Sums of squares for the gap of a 6-state chain with a matrix-product ground state

On an infinite chain with the states |0⟩, |1⟩, |2⟩, |3⟩, |4⟩, |5⟩, Ω has amplitudes ⋯A(s₁)A(s₂)⋯, where
A(0) = [[0,0,2], [0,0,0], [0,0,0]]
A(1) = [[0,0,0], [0,0,0], [2,0,0]]
A(2) = [[2,0,0], [0,3,0], [0,0,1]]
A(3) = [[1,0,0], [0,−1,0], [0,0,2]]
A(4) = [[0,0,0], [3,0,0], [0,2,0]]
A(5) = [[0,2,0], [0,0,1], [0,0,0]]
In H = Σhᵢ, each h projects 2 adjacent sites on the kernel of their density matrix in Ω. Bound the bulk gap Δ.

All bounds are rounded outwards (lower ones down, upper ones up). The percentage width comes from the printed bounds, as does the percentage after “at least”, which is rounded down.

The entries of A(s₁)A(s₂) give the 2-site states that occur in Ω:
(1,1): 4|01⟩ + 4|22⟩ + 2|23⟩ + 2|32⟩ + |33⟩ + 6|54⟩
(1,2): 4|04⟩ + 4|25⟩ + 2|35⟩ + 6|52⟩ − 2|53⟩
(1,3): 2|02⟩ + 4|03⟩ + 4|20⟩ + 2|30⟩ + 2|55⟩
(2,1): 9|24⟩ − 3|34⟩ + 6|42⟩ + 3|43⟩ + 2|51⟩
(2,2): 9|22⟩ − 3|23⟩ − 3|32⟩ + |33⟩ + 6|45⟩ + 2|54⟩
(2,3): 3|25⟩ − |35⟩ + 6|40⟩ + |52⟩ + 2|53⟩
(3,1): 4|12⟩ + 2|13⟩ + 2|21⟩ + 4|31⟩ + 6|44⟩
(3,2): 4|15⟩ + 2|24⟩ + 4|34⟩ + 6|42⟩ − 2|43⟩
(3,3): 4|10⟩ + |22⟩ + 2|23⟩ + 2|32⟩ + 4|33⟩ + 2|45⟩
They span 9 of 36 dimensions. Products of length 2 span all 3×3 matrices and 3 sites have exactly 9 zero-energy states. So on any longer stretch those differ only by their end indices, and Ω is the infinite chain's only one. The range of h, split into the parts P that it does not mix, is the orthogonal complement, spanned by these vectors:
P₁: |00⟩; |05⟩; |11⟩; |14⟩; |41⟩; |50⟩
P₂: |23⟩ − |32⟩; |01⟩ − 2|10⟩ + 2|33⟩ − |54⟩; 2|01⟩ − |10⟩ − 2|22⟩ + 3|45⟩; 2|01⟩ + 3|10⟩ − 2|23⟩ − 2|32⟩ − 2|45⟩; 3|01⟩ + |10⟩ + 2|22⟩ + 2|23⟩ + 2|32⟩ − 4|33⟩ + |45⟩ − 4|54⟩
P₃: |02⟩ − |30⟩; |02⟩ − |55⟩; |03⟩ − |20⟩; |03⟩ − |30⟩ − |55⟩
P₄: |25⟩ − |52⟩ − |53⟩; |25⟩ − |35⟩ − |40⟩ + |53⟩; 2|04⟩ − |35⟩ − |52⟩; |04⟩ + 3|35⟩ − |52⟩ + 2|53⟩
P₅: |12⟩ − |31⟩; |13⟩ − |21⟩; |12⟩ − |13⟩ − |21⟩; |12⟩ + |13⟩ − |44⟩
P₆: |24⟩ + |34⟩ − |42⟩; |15⟩ + |24⟩ − |34⟩ − |42⟩ − 2|43⟩; |15⟩ − |24⟩ + |43⟩ + 3|51⟩; 3|15⟩ − |34⟩ − |42⟩ + |43⟩

The transfer map E(X) = ΣA(s)XA(s)ᵀ is [[5,4,4], [9,10,1], [4,4,5]] on X₁₁,X₂₂,X₃₃, [[5,2], [6,1]] on X₁₂,X₂₃ (likewise transposed) and 4 on X₁₃ (likewise transposed). From (x + 1)²(x − 1)(x − 4)²(x − 7)²(x² − 19x + 50) = 0 its top eigenvalue is λ = (19 + √161)/2, with left eigenvector L = diag(1, 1, 0.4611) and right R = diag(1, 1.711, 1). The next in modulus is 7, so the correlation length is 1.22.

One site has density matrix [[0.07959,0,0,0,0,0], [0,0.03669,0,0,0,0], [0,0,0.39516,−0.04399,0,0], [0,0,−0.04399,0.09064,0,0], [0,0,0,0,0.24185,0], [0,0,0,0,0,0.15607]]. A single mode Σₓe^(ikx)(Oₓ − ⟨O⟩)Ω is orthogonal to Ω, so Δ is at most its energy f/S, where f and S are the Fourier sums over all x of ⟨O₀†HOₓ⟩ and of the connected Cₓ = ⟨O₀†Oₓ⟩. Cₓ and S come from unrounded values. The 9 best distinct bounds from the |s⟩⟨t|, with k the best multiple of π/2 or π/3 for each O:
O | ⟨O⟩ | C₀, C₁, C₂ | f | k | S | Δ ≤
|2⟩⟨0| | 0 | 0.0796, 0.0100, 0.00254 | 0.09432 + 0.009152 cos k | 0 | 0.1065 | 0.972
|2⟩⟨3| | −0.0440 | 0.0887, 0.0247, 0.00493 | 0.1036 + 0.03082 cos k | 0 | 0.1505 | 0.894
|2⟩⟨4| | 0 | 0.242, 0.0797, 0.0394 | 0.2589 + 0.04715 cos k | 0 | 0.5416 | 0.566
|2⟩⟨5| | 0 | 0.156, 0.0553, 0.0318 | 0.1434 + 0.02973 cos k | 0 | 0.3791 | 0.457
|3⟩⟨0| | 0 | 0.0796, 0.0100, 0.00254 | 0.1101 − 0.0007054 cos k | 0 | 0.1065 | 1.03
|4⟩⟨1| | 0 | 0.0367, 0, 0.00175 | 0.04567 − 0.005418 cos k | 0 | 0.04261 | 0.945
|4⟩⟨2| | 0 | 0.395, 0.0797, 0.0394 | 0.3661 + 0.004402 cos k | 0 | 0.6949 | 0.534
|4⟩⟨5| | 0 | 0.156, 0.0258, 0.00651 | 0.1710 − 0.02358 cos k | 0 | 0.2251 | 0.655
|5⟩⟨2| | 0 | 0.395, 0.0553, 0.0318 | 0.5204 + 0.01330 cos k | 0 | 0.6182 | 0.864
Optimizing a plane wave of one tensor B that replaces the A's on 1, 2 sites (45, 270 parameters, 0.2 s) gives Δ ≤ 0.173, 0.166 at k = 0.

Lower bounds. Let εₘ be the least nonzero level of m consecutive terms with open ends. Terms more than 1 apart commute, so their products are ≥ 0, and ‖h‖ ≤ 1. Squaring the block and adding its translates, as Knabe did, then gives Δ ≥ (mεₘ − 1)/(m − 1), which no length below makes positive. More flexibly, a semidefinite program makes Σᵢⱼhᵢhⱼ/(m − |i − j|) − γΣhᵢ/m + Y⊗1 − 1⊗Y ≥ 0 on the block, where Y acts on the excited states of m − 1 terms, within each class of strings that they connect. Over all translates Y cancels and only distant products are missing, so H² ≥ γH and Δ ≥ γ.
m | largest matrix | εₘ ≥ | unknowns in Y | γ | seconds
2 | 38 | 0.3017 | 61 | fails (≈ −0.049) | 0.1
3 | 196 | 0.2492 | 2678 | 0.149 | 12

What mattered at m = 3. Each version of that inequality is limited by a worst block state (uncertified), whose products at distance 0, 1, … add up to about the best γ, in units of its energy. With Y = 0 it has 23, 52, 25% of its energy on successive terms, whereas Y forces equal shares.
version | % of its energy in the leading parts of h | products by distance | γ
Y = 0 | P₅: 46, P₂: 21, P₆: 20, P₁: 11, the rest: 2 | 1.000, −1.133, 0.031 | none
no products beyond distance 1 | P₅: 39, P₂: 21, P₆: 20, P₁: 13, the rest: 7 | 1.0000, −0.9567 | 0.0433
full | P₅: 35, P₆: 26, P₂: 24, P₁: 10, the rest: 5 | 1.000, −0.889, 0.039 | 0.149
The best trial state puts 8, 24, 1, 3, 33, 31% of its energy in P₁, P₂, P₃, P₄, P₅, P₆.

So 0.149 ≤ Δ ≤ 0.166, a width of 10% of the upper bound. The level ε₃ exceeds Δ by at least 50%. A ring of 5 sites has gap 0.157 (uncertified).